Is the CCSD density matrix that of any state? The formamidinium ion (H₂NCHNH₂⁺) with C–N at 1.9 Å, (8e, 8o)

The model geometry is planar C2v, with these bond lengths in Å: each C–N 1.31; N1–H1, N2–H4 1.01; N1–H2, N2–H5 1.01; C–H3 1.09. Angles: N2–C–N1 126°, H1–N1–C 120°, H2–N1–C 123°. Dihedral: N2–C–N1–H1 180°. From there C–N1 and C–N2 are set to 1.9 Å, the pieces moving rigidly. H is the Coulomb Hamiltonian of 8 electrons in the 8 natural orbitals of a ¹A₁ CASSCF/cc-pVDZ solution, with 8 inner orbitals (4 a₁, 1 a₂, 3 b₂) kept full. This finite model is defined by its integrals in double precision, and its lower bounds say nothing about the continuum.

Orbitals (C2v labels; main atomic weights):
1 (a₁): σ(C–H3); C 2s 39%, H3 1s 37%
2 (b₁): π(C–N); N 2p 73%, C 2p 26%
3 (a₁): σ(C–N); N 2p 38%, C 2p 30%, C 2s 24%
4 (b₂): σ(C–N); N 2p 50%, C 2p 40%
5 (a₁): σ*(C–N); N 2p 44%, C 2s 24%, C 2p 19%
6 (b₁): π*(C–N); C 2p 73%, N 2p 26%
7 (b₂): σ*(C–N); C 2p 58%, N 2p 31%
8 (a₁): σ*(C–H3); H3 1s 58%, C 2p 25%

The determinant Φ with occupations |22220000⟩ lies at −149.1090 hartree. E is H's lowest singlet eigenvalue, in millihartree (mEh) from there, and −E will be called the correlation energy. Which positivity conditions do the CCSD moments break, and does that take the CCSD energy below E?

Energy bounds are rounded outwards (lower ones down, upper ones up), and the Hartree–Fock, MP2, CCSD and CCSD(T) energies towards E. The bounds' gaps, and the percentages that follow, come from the printed numbers.

⟨H⟩ is linear in the one- and two-electron density matrices (the moments), so its minimum under conditions that every state obeys is a lower bound, here certified in interval arithmetic. The minimizing moments are called the optimum. With annihilators a, occupations n = a†a and their total N, ⟨B†B⟩ ≥ 0 for any linear combination B of monomials aa (D), a†a† (Q) or a†a (G). For aaa (T1) or a†aa (T2), the three-electron terms cancel in ⟨B†B + BB†⟩ ≥ 0. The moments are spin-invariant, and obey the sum rules ⟨X(N − 8)⟩ = ⟨XS_z⟩ = 0 for X = 1 or a†a.

Full CI (492 ¹A₁ functions) gives a state Ψ with the leading weights |22220000⟩ 0.863, |22111010⟩ 0.028, |21121100⟩ 0.018, |20220200⟩ 0.017, |21210110⟩ 0.014, |22202000⟩ 0.013. Ψ proves E ≤ −157.87 and is numerically exact, so a lower bound's gap to that is its own slack. MP2, CCSD (iterated from the CISD amplitudes) and CCSD(T) are floating-point values for the same H, on the restricted Hartree–Fock solution that Φ relaxes to. Its HOMO–LUMO gap is 0.49 hartree. In mEh from Φ, it lies at −9.11, MP2 at −114.23, CCSD at −152.56 and CCSD(T) at −157.25.

The CCSD moments are symmetrized matrix elements between its left (Λ) and right states. They obey the sum rules and give its energy, but since the two states differ, squares need not be positive. Like the optima, they are uncertified. In this selection, n with no arrow counts both spins, and S is an orbital's spin.
rounded mean of | Ψ | CCSD | DQG+T1+T2 | DQG
n₁ | 1.978 | 1.979 | 1.977 | 1.964
n₂ | 1.918 | 1.943 | 1.910 | 1.894
n₃ | 1.910 | 1.915 | 1.905 | 1.890
n₄ | 1.903 | 1.909 | 1.898 | 1.895
n₅ | 0.112 | 0.106 | 0.118 | 0.128
n₆ | 0.086 | 0.060 | 0.095 | 0.111
n₇ | 0.074 | 0.070 | 0.078 | 0.088
n₈ | 0.019 | 0.018 | 0.020 | 0.030
a†₆↑a†₆↓a₂↓a₂↑ | −0.134 | −0.106 | −0.138 | −0.149
a†₅↑a†₅↓a₃↓a₃↑ | −0.117 | −0.115 | −0.119 | −0.125
a†₅↑a†₅↓a₄↓a₄↑ | −0.111 | −0.110 | −0.113 | −0.132
S₃·S₄ | −0.022 | −0.022 | −0.023 | −0.019
S₂·S₆ | −0.017 | −0.016 | −0.019 | −0.018

An eigenvalue is the least value of a condition's mean square over B with coefficients of norm 1. For the CCSD moments:
condition | eigenvalue | its operator B
D | −0.00069 | 0.91 a₆↓a₆↑ − 0.37 a₇↓a₇↑ − 0.14 a₅↓a₅↑ + …
Q | −0.00080 | 0.95 a†₂↑a†₂↓ − 0.24 a†₃↑a†₃↓ − 0.15 a†₄↑a†₄↓ + 0.10 a†₆↑a†₆↓ + …
G | −0.0011 | 0.59 a†₂↑a₆↑ + 0.59 a†₂↓a₆↓ − 0.30 a†₃↑a₅↑ − 0.30 a†₃↓a₅↓ − 0.23 a†₄↑a₇↑ + …
T1 | above −10⁻⁵ | –
T2 | −0.0014 | 0.35 a†₂↑a₆↑a₃↑ + 0.34 n₅↓a₅↑ + 0.29 n₇↓a₅↑ + 0.22 a†₄↑a₇↑a₃↑ + 0.22 n₆↓a₅↑ + …

CCSD violates D, for example on orbitals 2 [π(C–N)], 4 [σ(C–N)], 6 [π*(C–N)] and 7 [σ*(C–N)]. Take B₁ = a₄↑a₂↑ and B₂ = a₇↑a₆↑.
rounded mean of | Ψ | CCSD
B₁†B₁ = n₂↑n₄↑ | 0.91456 | 0.92723
B₂†B₂ = n₆↑n₇↑ | 0.00371 | 0.00122
B₁†B₂ = a†₂↑a†₄↑a₇↑a₆↑ | −0.03901 | −0.03702
In the last column the cross term's size exceeds the Cauchy–Schwarz limit √(0.92723×0.00122) = 0.03363. For B = B₁ + 20B₂, ⟨B†B⟩ = 0.92723 + 400×0.00122 − 40×0.03702 = −0.06557, against 0.83816 in Ψ.

CCSD violates Q, for example on orbitals 2 [π(C–N)], 3 [σ(C–N)] and 6 [π*(C–N)]. Take B₁ = a†₆↑a†₆↓, B₂ = a†₃↑a†₃↓ and B₃ = a†₂↑a†₂↓.
rounded mean of | Ψ | CCSD
B₁†B₁ = (1−n₆↑)(1−n₆↓) = 1 − n₆↑ − n₆↓ + n₆↑n₆↓ | 0.9387 | 0.9533
B₂†B₂ = (1−n₃↑)(1−n₃↓) = 1 − n₃↑ − n₃↓ + n₃↑n₃↓ | 0.0190 | 0.0170
B₃†B₃ = (1−n₂↑)(1−n₂↓) = 1 − n₂↑ − n₂↓ + n₂↑n₂↓ | 0.0223 | 0.0117
B₁†B₂ = a₆↓a₆↑a†₃↑a†₃↓ = a†₃↑a†₃↓a₆↓a₆↑ | −0.0245 | −0.0235
B₁†B₃ = a₆↓a₆↑a†₂↑a†₂↓ = a†₂↑a†₂↓a₆↓a₆↑ | −0.1340 | −0.1062
B₂†B₃ = a₃↓a₃↑a†₂↑a†₂↓ = a†₂↑a†₂↓a₃↓a₃↑ | 0.0063 | 0.0058
For B = B₁ − 2B₂ + 9B₃, the last column gives ⟨B†B⟩ = 0.9533 + 4×0.0170 + 81×0.0117 + 4×0.0235 − 18×0.1062 − 36×0.0058 = −0.0574, against 0.2802 in Ψ.

CCSD violates G, for example on orbitals 2 [π(C–N)], 4 [σ(C–N)], 6 [π*(C–N)] and 7 [σ*(C–N)]. Take B₁ = a†₇↑a₂↓ and B₂ = a†₄↑a₆↓.
rounded mean of | Ψ | CCSD
B₁†B₁ = n₂↓(1−n₇↑) = n₂↓ − n₂↓n₇↑ | 0.9292 | 0.9411
B₂†B₂ = (1−n₄↑)n₆↓ = n₆↓ − n₄↑n₆↓ | 0.0076 | 0.0043
B₁†B₂ = a†₂↓a₇↑a†₄↑a₆↓ = −a†₂↓a†₄↑a₇↑a₆↓ | 0.0702 | 0.0659
In the last column the cross term's size exceeds the Cauchy–Schwarz limit √(0.9411×0.0043) = 0.0636. For B = B₁ − 13B₂, ⟨B†B⟩ = 0.9411 + 169×0.0043 − 26×0.0659 = −0.0456, against 0.3884 in Ψ.

The lower bounds L are:
conditions | L | gap over −E | seconds
DQ | −1096.12 | 594% | 0.08
DQG | −184.49 | 17% | 0.1
DQG+T1 | −169.33 | 7.3% | 0.3
DQG+T1+T2 | −160.46 | 1.6% | 1.8
Each comes with an identity ⟨H⟩ − L = a sum of squares, which holds for any moments that obey the sum rules. Split by condition, the certificates found give, in mEh:
certificate | moments | D | Q | G | T1 | T2 | rounding | ⟨H⟩ − L
DQ | Ψ | 382.97 | 555.28 | – | – | – | 0.00 | 938.25
DQ | CCSD | 385.93 | 557.64 | – | – | – | −0.01 | 943.56
DQG | Ψ | 2.61 | 3.69 | 20.30 | – | – | 0.02 | 26.62
DQG | CCSD | 2.51 | 3.64 | 25.79 | – | – | −0.01 | 31.93
DQG+T1 | Ψ | 0.51 | 0.45 | 5.39 | 5.08 | – | 0.03 | 11.46
DQG+T1 | CCSD | 0.60 | 0.34 | 10.42 | 5.42 | – | −0.01 | 16.77
DQG+T1+T2 | Ψ | 0.01 | 0.03 | 1.10 | 0.02 | 1.42 | 0.01 | 2.59
DQG+T1+T2 | CCSD | 0.07 | 0.09 | 3.49 | 0.03 | 4.23 | −0.01 | 7.90

CCSD is at least 5.31 mEh above E (about 3.4% of −E), although no state has its moments. CCSD(T) is at least 0.62 mEh above E (about 0.39% of −E). MP2 is at least 43.64 mEh above E (about 28% of −E).